Exactly solvable pieces for the spin-1/2 Heisenberg model on the bilayer J₁–J₂ square lattice, J = (1, 1, 1)

Spins 1/2 sit on the infinite bilayer J₁–J₂ square lattice. Its 2D cell has two sites (A1, A2), and A1(1,0) is A1 shifted by (1,0) cells. Each cell's nine bonds form three symmetry classes:
class 1, J₁ = 1: A1–A1(1,0), A1–A1(0,1), A2–A2(1,0), A2–A2(0,1) (in a layer, making separate nets)
class 2, J₂ = 1: A1–A1(1,1), A1–A1(1,−1), A2–A2(1,1), A2–A2(1,−1) (in a layer, making separate nets)
class 3, J₃ = 1: A1–A2 (rungs, making dimers)
H = Σ J Sᵢ·Sⱼ counts each bond once, with ħ = 1. Bound the ground-state energy per site, e.

Decimal bounds are rounded outwards (lower ones down, upper ones up). Gaps and percentages come from the printed numbers.

Let cₖ be the mean of ⟨S·S⟩ over class k. The classes have 2, 2 and 1/2 bonds per site, so e = 2c₁ + 2c₂ + (1/2)c₃. An operator inequality on a small piece, averaged over its symmetry copies, constrains c₁, c₂ and c₃ in any state. Minimizing e under such constraints gives a lower bound. A piece's sites are numbered as listed, and a sum of spins shares its letter with its quantum number.

Single bonds allow −3/4 ≤ c₁, c₂, c₃ ≤ 1/4, so e ≥ −27/8, with the optimum c = (−3/4, −3/4, −3/4).

Stars.
(a) On the nine-arm star {A1, A2, A1(1,0), A1(−1,0), A1(0,1), A1(0,−1), A1(1,1), A1(1,−1), A1(−1,1), A1(−1,−1)}, K = S₂+…+S₁₀ and T = S₁+K give S₁·K = (1/2)T(T+1) − (1/2)K(K+1) − 3/8, with minimum −11/4 at (K, T) = (9/2, 4) (next −9/4 at (7/2, 3), then −7/4 at (5/2, 2)). Its bonds 1–3, 1–4, 1–5, 1–6 (class 1), 1–7, 1–8, 1–9, 1–10 (class 2) and 1–2 (class 3) give 4c₁ + 4c₂ + c₃ ≥ −11/4, which the last optimum's −27/4 violates.
By (a), e = (1/2)(4c₁ + 4c₂ + c₃) ≥ −11/8, now at c = (−1/4, −3/8, −1/4).

Simplices.
(b) On the triangle {A1, A1(1,0), A1(0,−1)}, T = S₁+S₂+S₃ gives S₁·S₂ + S₁·S₃ + S₂·S₃ = (1/2)T(T+1) − 9/8, with minimum −3/4 at T = 1/2 (next 3/4 at 3/2). Its bonds 1–2, 1–3 (class 1) and 2–3 (class 2) give 2c₁ + c₂ ≥ −3/4, which the last optimum's −7/8 violates.
They gain nothing, as c = (−1/4, −1/4, −3/4) has the same energy and satisfies the earlier ones and the one inequality kept for these pieces.

Complete multipartite pieces gain nothing, as c = (−1/4, −1/4, −3/4) still satisfies all 6 inequalities kept for these pieces, which aren't listed here.

Pieces with weighted inner bonds.
(c) On the 5-site piece {A1, A2, A1(1,0), A1(0,1), A1(1,1)}, K = S₃+S₄+S₅, L = S₂+K and T = S₁+L give 3S₁·L + S₃·S₄ + S₃·S₅ + S₄·S₅ = (3/2)T(T+1) − (3/2)L(L+1) + (1/2)K(K+1) − 9/4, with minimum −15/4 at (K, L, T) = (1/2, 1, 1/2) and (3/2, 2, 3/2) (next −9/4 at (3/2, 1, 1/2)). Its bonds 1–3, 1–4, 3–5, 4–5 (class 1), 1–5, 3–4 (class 2) and 1–2 (class 3), counted with their weights, give 8c₁ + 4c₂ + 3c₃ ≥ −15/4, which the last optimum's −21/4 violates.
(d) On the four-triangle windmill {A1, A1(1,0), A1(1,1), A1(−1,0), A1(−1,−1), A1(0,1), A1(−1,1), A1(0,−1), A1(1,−1)}, K = S₂+S₃, L = S₄+S₅, M = S₆+S₇, N = S₈+S₉, P = K+L+M+N and T = S₁+P give 2S₁·P + S₈·S₉ + S₆·S₇ + S₄·S₅ + S₂·S₃ = T(T+1) − P(P+1) + (1/2)N(N+1) + (1/2)M(M+1) + (1/2)L(L+1) + (1/2)K(K+1) − 15/4, with minimum −4 at (K, L, M, N, P, T) = (0, 0, 0, 1, 1, 1/2), (0, 0, 1, 1, 2, 3/2), (0, 1, 1, 1, 3, 5/2) and (1, 1, 1, 1, 4, 7/2) (next −3), up to swapping like groups of sites. Its eight class-1 and four class-2 bonds, counted with their weights, give 12c₁ + 8c₂ ≥ −4, which the last optimum's −5 violates.
The new optimum also rests on a piece of an earlier kind.
(e) On the five-arm star {A1, A2, A1(1,1), A1(1,−1), A1(−1,1), A1(−1,−1)}, K = S₂+…+S₆ and T = S₁+K give S₁·K = (1/2)T(T+1) − (1/2)K(K+1) − 3/8, with minimum −7/4 at (K, T) = (5/2, 2) (next −5/4 at (3/2, 1), then −3/4 at (1/2, 0)). Its bonds 1–3, 1–4, 1–5, 1–6 (class 2) and 1–2 (class 3) give 4c₂ + c₃ ≥ −7/4, which the last optimum's −7/4 just meets.
By (e), (c) and (d), e = (1/5)(4c₂ + c₃) + (1/10)(8c₁ + 4c₂ + 3c₃) + (1/10)(12c₁ + 8c₂) ≥ −7/20 − 3/8 − 2/5 = −9/8, now at c = (−1/8, −5/16, −1/2).

Trial states give upper bounds.
Put A2 down and A1 up, reversing with each step along the second axis. Then 2 of 4, 4 of 4 and 1 of 1 bonds are antiparallel, so c = (0, −1/4, −1/4) and e ≤ −5/8 = −0.625.
On each antiparallel bond, with i up and j down, now apply exp(−2iθ SˣᵢSʸⱼ), and write s = sin θ, u = cos θ. These gates commute, and a partner of spin S shortens a site's mean spin by u^(2S). Summing 2S over a site's partners gives m = 7. With g = uᵐ⁻¹, a gated bond's ⟨S·S⟩ is multiplied by gᵢgⱼ + s(gᵢ + gⱼ), and any other's by u^(2S) for each partner that its ends don't share:
  c₁ = (1/8)u⁶ − (1/8)u¹² − (1/4)su⁶
  c₂ = −(1/4)u¹² − (1/2)su⁶
  c₃ = −(1/4)u¹² − (1/2)su⁶
At s = 0.17, c ≈ (−0.0293, −0.2875, −0.2875) and e ≤ −0.7773.

Each row keeps the pieces above it, except in the last column. Gaps run from the exact fractions above to the −0.7773 of the gated state, relative to its magnitude.
pieces added | inequalities kept for these pieces (the strongest for each left side) | e ≥ | gap | e ≥ from these and single bonds
single bonds | 6 | −3.3750 | 334% | −3.3750
stars | 19 | −1.3750 | 77% | −1.3750
simplices | 1 | −1.3750 | 77% | −1.8750
complete multipartite pieces | 6 | −1.3750 | 77% | −1.3750
pieces with weighted inner bonds | 76 | −1.1250 | 45% | −1.1334
The last column also rests on:
  4c₁ + 4c₂ ≥ −2, from equal weights on the square pyramid {A1, A1(1,0), A1(−1,0), A1(0,1), A1(0,−1)}
  5c₁ + 6c₂ + 3c₃ ≥ −4, from weights 3 (1–2, 1–3, 1–4, 1–5) and 1 (3–4, 3–5) on the 5-site piece {A1, A2, A1(1,0), A1(1,1), A1(1,−1)}
  8c₁ + 12c₂ ≥ −5, from weights 2 (1–2, 1–3, 1–4, 1–5, 1–6, 1–7, 1–8, 1–9) and 1 (6–8, 6–9, 7–8, 7–9) on the 9-site piece {A1, A1(1,1), A1(1,−1), A1(−1,1), A1(−1,−1), A1(1,0), A1(−1,0), A1(0,1), A1(0,−1)}
  for simplices, e = c₂ + (1/2)c₃ + (2c₁ + c₂) ≥ −3/4 − 3/8 − 3/4 = −15/8
  for complete multipartite pieces, e = (1/2)c₃ + (1/2)(4c₁ + 4c₂) ≥ −3/8 − 1 = −11/8
  for pieces with weighted inner bonds, e = (1/6)(5c₁ + 6c₂ + 3c₃) + (3/40)(12c₁ + 8c₂) + (1/30)(8c₁ + 12c₂) ≥ −2/3 − 3/10 − 1/6 = −17/15
Of the inequalities kept in all rows together, 94 aren't printed above, as no bound in the table needs them.

So −1.1250 ≤ e ≤ −0.7773. The gated state leaves slack 0.3125 in (e), 1.5031 in (c) and 1.3484 in (d). Multiplied by 1/5, 1/10 and 1/10, that is 18%, 43% and 39% of the gap of 0.3477. With e ≤ −0.7773, single bonds and the lettered inequalities force −0.386 ≤ c₁ ≤ 0.049; −0.500 ≤ c₂ ≤ 0.079.

Varying J₃ alone also uses:
  8c₁ + 12c₂ ≥ −5, as above
The bound is then a broken line:
J₃ | optimal c | e ≥
0 to 1/3 | (−1/10, −7/20, −7/20) | −9/10 − (7/40)J₃
1/3 to 2 | (−1/8, −5/16, −1/2) | −7/8 − (1/4)J₃